Exactly solvable pieces for the SU(5) Heisenberg model on the pendant-spin triakis triangular lattice, J = (1, 1, 1, 1)

SU(5) spins, each with five colours, sit on the infinite triakis triangular lattice with one extra site hanging from every site. Its 2D cell has six sites (A, B1, B2, C, D1, D2), and A(1,0) is A shifted by (1,0) cells. Each cell's twelve bonds form four symmetry classes:
class 1, J₁ = 1: A–A(1,0), A–A(0,1), A–A(1,−1) (making a connected net)
class 2, J₂ = 1: A–B1, A–B1(−1,0), A–B1(0,−1), A–B2, A–B2(1,0), A–B2(0,1) (making a connected net)
class 3, J₃ = 1: A–C (to the pendant sites, making dimers)
class 4, J₄ = 1: B1–D1, B2–D2 (to the pendant sites, making dimers)
H = Σ J Pᵢⱼ counts each bond once, and Pᵢⱼ swaps two sites' colours. Bound the ground-state energy per site, e.

Decimal bounds are rounded outwards (lower ones down, upper ones up). Gaps and percentages come from the printed numbers.

Let pₖ be the mean of ⟨P⟩ over class k. The classes have 1/2, 1, 1/6 and 1/3 bonds per site, so e = (1/2)p₁ + p₂ + (1/6)p₃ + (1/3)p₄. An operator inequality on a small piece, averaged over its symmetry copies, constrains p₁, p₂, p₃ and p₄ in any state. Minimizing e under such constraints gives a lower bound. A piece's sites are numbered as listed. The sum C of all swaps within a set equals Σ (column − row) over the boxes of its Young diagram, which has at most five rows, and subsets' diagrams combine by the Littlewood–Richardson rule. Diagrams are given by row lengths, in the order of the C terms.

Single bonds allow −1 ≤ p₁, p₂, p₃, p₄ ≤ 1, so e ≥ −2, with the optimum p = (−1, −1, −1, −1).

Stars.
(a) On the seven-arm star {A, B1, B2, C, B1(−1,0), B1(0,−1), B2(1,0), B2(0,1)}, P₁₂+P₁₃+P₁₄+P₁₅+P₁₆+P₁₇+P₁₈ = C(1…8) − C(2…8) has minimum −4, at [2³,1,1] [2³,1] (C = −10, −6), [3,2,1³] [3,2,1,1] (C = −7, −3) and [4,1⁴] [4,1³] (C = −4, 0), and next −3. Its bonds 1–2, 1–3, 1–5, 1–6, 1–7, 1–8 (class 2) and 1–4 (class 3) give 6p₂ + p₃ ≥ −4, which the last optimum's −7 violates.
(b) On the 13-arm star {A, B1, B2, C, A(1,0), A(−1,0), A(0,1), A(0,−1), B1(−1,0), B1(0,−1), B2(1,0), B2(0,1), A(1,−1), A(−1,1)}, the sum of the 13 swaps = C(1…14) − C(2…14) has minimum −4, at [4,3³,1] [4,3³] (C = −7, −3), [4,4,3,2,1] [4,4,3,2] (C = −4, 0), [4³,1,1] [4³,1] (C = −1, 3) and others, and next −3. Its six class-1, six class-2 and one class-3 bonds give 6p₁ + 6p₂ + p₃ ≥ −4, which the last optimum's −13 violates.
By p₄ ≥ −1, (a) and (b), e = (1/3)p₄ + (1/12)(6p₂ + p₃) + (1/12)(6p₁ + 6p₂ + p₃) ≥ −1/3 − 1/3 − 1/3 = −1, now at p = (0, −2/3, 0, −1).

Simplices gain nothing, as p = (0, −2/3, 0, −1) still satisfies all 3 inequalities kept for these pieces, which aren't listed here.

Complete multipartite pieces.
(c) On the complete bipartite graph of 2 + 4 sites {A, A(1,0), B1, A(0,1), B2(1,0), A(1,−1)}, P₁₃+P₁₄+P₁₅+P₁₆+P₂₃+P₂₄+P₂₅+P₂₆ = C(1…6) − C(3…6) − C(1,2) has minimum −6, at [2,1⁴] [2,1,1] [1,1] (C = −9, −2, −1), and next −4, for example at [2,2,1,1] [2,2] [1,1] (C = −5, 0, −1). Its bonds 1–4, 1–6, 2–4, 2–6 (class 1) and 1–3, 1–5, 2–3, 2–5 (class 2) give 4p₁ + 4p₂ ≥ −6, which the last optimum's −8/3 satisfies.
They gain nothing, as p = (0, −2/3, 0, −1) still satisfies all 5 inequalities kept for these pieces. The others aren't listed here.

Pieces with weighted inner bonds gain nothing, as p = (0, −2/3, 0, −1) still satisfies all 45 inequalities kept for these pieces, which aren't listed here.

Trial states give upper bounds.
A group of n sites, antisymmetrized in n colours, has P = −1 inside. Between groups of n and m sites with s colours in common, ⟨P⟩ = s/(nm).
Colour {A, C, B1(0,−1), D1(0,−1)} with 1,2,3,4, {B1, D1} with 2,5, {B2, D2} with 2,5 and {A(0,1), C(0,1), B2(1,1), D2(1,1)} with 1,3,4,5, and repeat by (1,0) and (1,−2). Then p₁ = (4 × 3/16 + 2 × 1/4)/6 = 5/24, p₂ = (2 × (−1) + 6 × 1/8 + 3 × 3/16 + 1/4)/12 = −7/192, p₃ = −1 and p₄ = −1, so e ≤ −83/192 < −0.4322.
Colour {A, B1, B2, C, D1} with 1,2,3,4,5 and {D2} with 1, and repeat in every cell. Then p₁ = 1/5, p₂ = (2 × (−1) + 4 × 1/5)/6 = −1/5, p₃ = −1 and p₄ = (−1 + 1/5)/2 = −2/5, so e ≤ −2/5 = −0.4.
Random colours have e = 2/5, and the first state gains 799/960 on that.

Each row keeps the pieces above it, except in the last column. Gaps run from the exact fractions above to the −83/192 of the first state, relative to that gain.
pieces added | inequalities kept for these pieces (the strongest for each left side) | e ≥ | gap | e ≥ from these and single bonds
single bonds | 8 | −2.0000 | 188% | −2.0000
stars | 16 | −1.0000 | 68% | −1.0000
simplices | 3 | −1.0000 | 68% | −2.0000
complete multipartite pieces | 5 | −1.0000 | 68% | −1.7500
pieces with weighted inner bonds | 45 | −1.0000 | 68% | −1.6154
The last column also rests on:
  −3p₁ + 9p₂ ≥ −6, from weights 3 (1–2, 1–3, 1–4) and −1 (2–3, 2–4, 3–4) on the tetrahedron {B1, A, A(1,0), A(0,1)}
  3p₁ + 4p₂ ≥ −5, from weights 1 (1–3, 1–4, 1–5, 1–6, 2–3, 2–4, 2–5, 2–6) and −1 (1–2) on the 6-site piece {A, A(1,0), B1, A(0,1), B2(1,0), A(1,−1)}
  for complete multipartite pieces, e = (1/2)p₂ + (1/6)p₃ + (1/3)p₄ + (1/8)(4p₁ + 4p₂) ≥ −1/2 − 1/6 − 1/3 − 3/4 = −7/4
  for pieces with weighted inner bonds, e = (1/6)p₃ + (1/3)p₄ + (1/39)(−3p₁ + 9p₂) + (5/26)(3p₁ + 4p₂) ≥ −1/6 − 1/3 − 2/13 − 25/26 = −21/13
Of the inequalities kept in all rows together, 64 aren't printed above, as no bound in the table needs them.

So −1.0000 ≤ e ≤ −0.4322. The first state leaves slack 0 in p₄ ≥ −1, 89/32 in (a) and 129/32 in (b). Multiplied by 1/3, 1/12 and 1/12, that is 0%, 41% and 59% of the gap of 109/192. With e ≤ −83/192, single bonds and the lettered inequalities force −0.834 ≤ p₂ ≤ 0.568; p₄ ≤ 0.704.

With unweighted pieces alone, the bound depends on the number of colours as follows:
colours | inequalities that decide | e ≥
2 | 2p₁ + p₃ ≥ −1 (three-arm star); 3p₂ + p₄ ≥ −1 (four-arm star); 6p₁ + p₃ ≥ −1 (seven-arm star) | −1/2
3 | p₄ ≥ −1 (bond); 6p₂ + p₃ ≥ −2 (seven-arm star); 6p₁ + 6p₂ + p₃ ≥ −2 (13-arm star) | −2/3
4 | p₄ ≥ −1 (bond); 6p₂ + p₃ ≥ −3 (seven-arm star); 6p₁ + 6p₂ + p₃ ≥ −3 (13-arm star) | −5/6
5 | p₄ ≥ −1 (bond); 6p₂ + p₃ ≥ −4 (seven-arm star); 6p₁ + 6p₂ + p₃ ≥ −4 (13-arm star) | −1
6 | p₄ ≥ −1 (bond); 6p₂ + p₃ ≥ −5 (seven-arm star); 6p₁ + 6p₂ + p₃ ≥ −5 (13-arm star) | −7/6
8 | p₂ ≥ −1 (bond); p₃ ≥ −1 (bond); p₄ ≥ −1 (bond); 6p₁ + 6p₂ + p₃ ≥ −7 (13-arm star) | −3/2